Sharing out the kinetic energy in H₉⁸⁺ as a centred cube

Nucleus 1 (charge 1) is at the origin; nuclei 2–9 (charge 1) are 3 from the origin along (±1,±1,±1). They are held fixed. An electron in ℝ³, at distances r₁, …, r₉ from them, has H = −½Δ − 1/r₁ − … − 1/r₉ in atomic units. How well do fragments of fewer than 9 nuclei bound its ground energy E from below?

Bounds are rounded outwards (lower ones down, upper ones up). Gaps, and the percentages of them closed, come from the printed bounds.

The point group Oh makes the sites within {2–9} equivalent. The distances are
site | to 1 | to 2–9
1 | – | 3 (×8)
2 | 3 | 3.46 (×3), 4.90 (×3), 6

If H is an average of Hamiltonians with charges on fewer sites, E is at least the average of their ground energies, since H's ground state is a trial state for each of these fragments. If each fragment's weight is shared among its images under Oh, it's enough to match the total charges 1 on {1} and 8 on {2–9}. Single atoms do best with charge 9 each and the weights 1/9 and 8/9, which gives E ≥ −40.5. For more sites, a search with linear programs picks weights, and charges in steps of 0.5. Beyond pairs it skips some sets of sites, favouring the most spread out. Pairs are certified in spheroidal coordinates, larger fragments by Birman–Schwinger.

With nearest-neighbour pairs:
−½Δ − 7/r₁ − 8/r₂ (sites 3 apart) ≥ −34.34, weight 1/7
−½Δ − 8/r₂ ≥ −32, weight 6/7
The charges add up: (1/7)(7) = 1 on {1}; (1/7)(8) + (6/7)(8) = 8 on {2–9}. So E ≥ −(1/7)(34.34) − (6/7)(32) ≥ −32.34.

With all pairs:
−½Δ − 4.5/r₁ − 4.5/r₂ (sites 3 apart) ≥ −11.63, weight 2/9
−½Δ − 4.5/r₂ − 4.5/r₉ (sites 6 apart) ≥ −10.88, weight 7/9
The charges add up: (2/9)(4.5) = 1 on {1}; (2/9)(4.5) + (7/9)(9) = 8 on {2–9}. So E ≥ −(2/9)(11.63) − (7/9)(10.88) ≥ −11.05.

With triples:
−½Δ − 3/r₁ − 3/r₂ − 3/r₉ (sites 3, 3, 6 apart) ≥ −6.56, weight 1/3
−½Δ − 3/r₂ − 3/r₅ − 3/r₇ (sites 4.90, 4.90, 4.90 apart) ≥ −5.87, weight 2/3
The charges add up: (1/3)(3) = 1 on {1}; (1/3)(6) + (2/3)(9) = 8 on {2–9}. So E ≥ −(1/3)(6.56) − (2/3)(5.87) ≥ −6.10.

With quadruples:
−½Δ − 2.5/r₁ − 2.5/r₂ − 2.5/r₅ − 2.5/r₇ (sites 3, 3, 3, 4.90, 4.90, 4.90 apart) ≥ −5.67, weight 2/5
−½Δ − 2/r₂ − 2/r₅ − 2/r₇ − 2/r₈ (sites 4.90, 4.90, 4.90, 4.90, 4.90, 4.90 apart) ≥ −3.28, weight 1/2
−½Δ − 2.5/r₂ − 2.5/r₅ − 2.5/r₇ − 2.5/r₈ ≥ −4.76, weight 1/10
The charges add up: (2/5)(2.5) = 1 on {1}; (2/5)(7.5) + (1/2)(8) + (1/10)(10) = 8 on {2–9}. So E ≥ −(2/5)(5.67) − (1/2)(3.28) − (1/10)(4.76) ≥ −4.39.

All 9 nuclei together, with 20 Sturmian shells each, give −3.1654 ≤ E ≤ −3.1631 in 3.4 s. Gaps are measured from −3.1631.
fragments | site sets tried | lower | gap/(−E) | previous gap closed | added time
atoms | 2 | −40.5 | 1180% | – | –
nearest-neighbour pairs | 1 | −32.34 | 922% | 22% | 0.4 s
all pairs | 4 | −11.05 | 249% | 73% | 0.3 s
triples | 6 | −6.10 | 93% | 63% | 6.5 s
quadruples | 7 | −4.39 | 39% | 58% | 25 s

By weight, the chosen pairs are 5.33 apart, against 4.12 over all 36 pairs. Searching again without one pair and its equivalents takes −11.05 to −13.18 for {1,2} and −11.18 for {2,9}. The pair bound lets each fragment choose its own state, with these uncertified moments:
state | ⟨−½Δ⟩ | ⟨1/r⟩ at 1 | ⟨1/r⟩ at 2–9
{1,2}, charges 4.5, 4.5 | 10.1 | 2.42 | 2.42
{2,9}, charges 4.5, 4.5 | 10.1 | – | 2.33
all 9 | 0.54 | 1.02 | 0.336
On average they pay 10.1 of kinetic energy for 21.2 of attraction, where the real state pays 0.54 for 3.7.

The nuclei repel by at least 9.246, so the −6.10 from triples, unlike the atoms' bound, puts this geometry above −0.5, the energy of hydrogen and 8 distant bare nuclei.